Quenched free energy of a disordered antiferromagnetic Ising chain in a field

Ising spins ± sit on an infinite chain. A step adds a spin, with weight x if it differs from the last one, times u if it is +. Steps are independently of type A with (x, u) = (2, 3) or B with (x, u) = (3, 1), equally likely. Bound γ = lim ⟨ln Z⟩/N = −βf per step.

Bounds are rounded outwards (lower ones down, upper ones up), as are the least and greatest ratios below. Gaps come from the printed numbers.

The state is the last spin, + or −. From the old state (row) to the new (column), the transfer matrices are A = [3 2; 6 1] and B = [1 3; 3 1].

By Jensen, averaging Z itself bounds γ from above: (1/2)A + (1/2)B = [4 5; 9 2]/2 has the characteristic polynomial 4λ² − 12λ − 37 and top eigenvalue (3 + √46)/2 ≈ 4.8912, so γ ≤ 1.5875. Multiplying each type's matrix by some c > 0 only adds ⟨ln c⟩ to γ, but can improve this annealed bound (Morita). Annealing shifts the types' frequencies to 0.581 and 0.419, and c = (5, 7) counters that. It gives [22 31; 51 12]/2, with eigenvalue (17 + √1606)/2 ≈ 28.5375, and subtracting (1/2) ln 5 + (1/2) ln 7 leaves γ ≤ 1.5736. Such weights on runs of 2, 3 and 4 steps give 1.573229, 1.5731805 and 1.5731729. From below, ln Z is convex in the entries' logarithms, so each entry may be replaced by its geometric mean: [1.73205 2.44949; 4.24264 1] has eigenvalue 4.6104, and γ ≥ 1.5283.

End the product of matrices with the column e = (1, 1), which doesn't change γ. A step M after the k steps W multiplies Z by a weighted mean of the ratios of WMe's components to We's, whatever came earlier. So the mean logarithms of the least and greatest ratio bound γ.
k = 0: Ae = (5, 7): 5 to 7; Be = (4, 4): 4. So (1/2) ln 5 + (1/2) ln 4 ≤ γ ≤ (1/2) ln 7 + (1/2) ln 4, or 1.497 ≤ γ ≤ 1.667.
k = 1: AAe = (29, 37): 37/7 to 29/5; ABe = (20, 28): 4; BAe = (26, 22): 11/2 to 13/2; BBe = (16, 16): 4. So (1/4) ln(37/7) + (1/2) ln 4 + (1/4) ln(11/2) ≤ γ ≤ (1/4) ln(29/5) + (1/2) ln 4 + (1/4) ln(13/2), or 1.535 ≤ γ ≤ 1.601.
k = 2: AAAe = (161, 211): 161/29 to 211/37; AABe = (116, 148): 4; ABAe = (122, 178): 61/10 to 89/14; ABBe = (80, 112): 4; BAAe = (140, 124): 70/13 to 62/11; BABe = (104, 88): 4; BBAe = (92, 100): 23/4 to 25/4; BBBe = (64, 64): 4. So 1.562 ≤ γ ≤ 1.588.
k = 3: AAAAe = (905, 1177): 5.578 to 905/161; AAABe = (644, 844): 4; AABAe = (722, 910): 455/74 to 361/58; AABBe = (464, 592): 4; ABAAe = (668, 964): 482/89 to 334/61; ABABe = (488, 712): 4; ABBAe = (476, 652): 163/28 to 119/20; ABBBe = (320, 448): 4; BAAAe = (794, 694): 347/62 to 397/70; BAABe = (560, 496): 4; BABAe = (656, 544): 68/11 to 82/13; BABBe = (416, 352): 4; BBAAe = (512, 544): 136/25 to 128/23; BBABe = (368, 400): 4; BBBAe = (392, 376): 47/8 to 49/8; BBBBe = (256, 256): 4. The unrounded ratios give 1.5677 ≤ γ ≤ 1.5772.

Gaps are relative to the plain annealed bound's excess over the last row's midpoint, 0.0143.
k | sequences | γ ≥ | γ ≤ | gap | time
3 | 16 | 1.5677 | 1.5772 | 66% | <0.01 s
4 | 32 | 1.5716 | 1.5753 | 26% | <0.01 s
5 | 64 | 1.5723 | 1.5738 | 10% | <0.01 s
6 | 128 | 1.57294 | 1.57347 | 3.7% | <0.01 s
7 | 256 | 1.57305 | 1.57326 | 1.5% | <0.01 s
8 | 512 | 1.573139 | 1.573215 | 0.53% | <0.01 s
10 | 2,048 | 1.573166 | 1.573178 | 0.084% | <0.01 s
12 | 8,192 | 1.5731707 | 1.5731723 | 0.011% | 0.03 s
14 | 32,768 | 1.57317129 | 1.57317153 | 0.0017% | 0.1 s

The periodic chain AB = [9 11; 9 19] grows at 1.6121 per step, above γ. Long pure stretches, with eigenvalues 2 + √13 and 4, give 1.5550, below γ.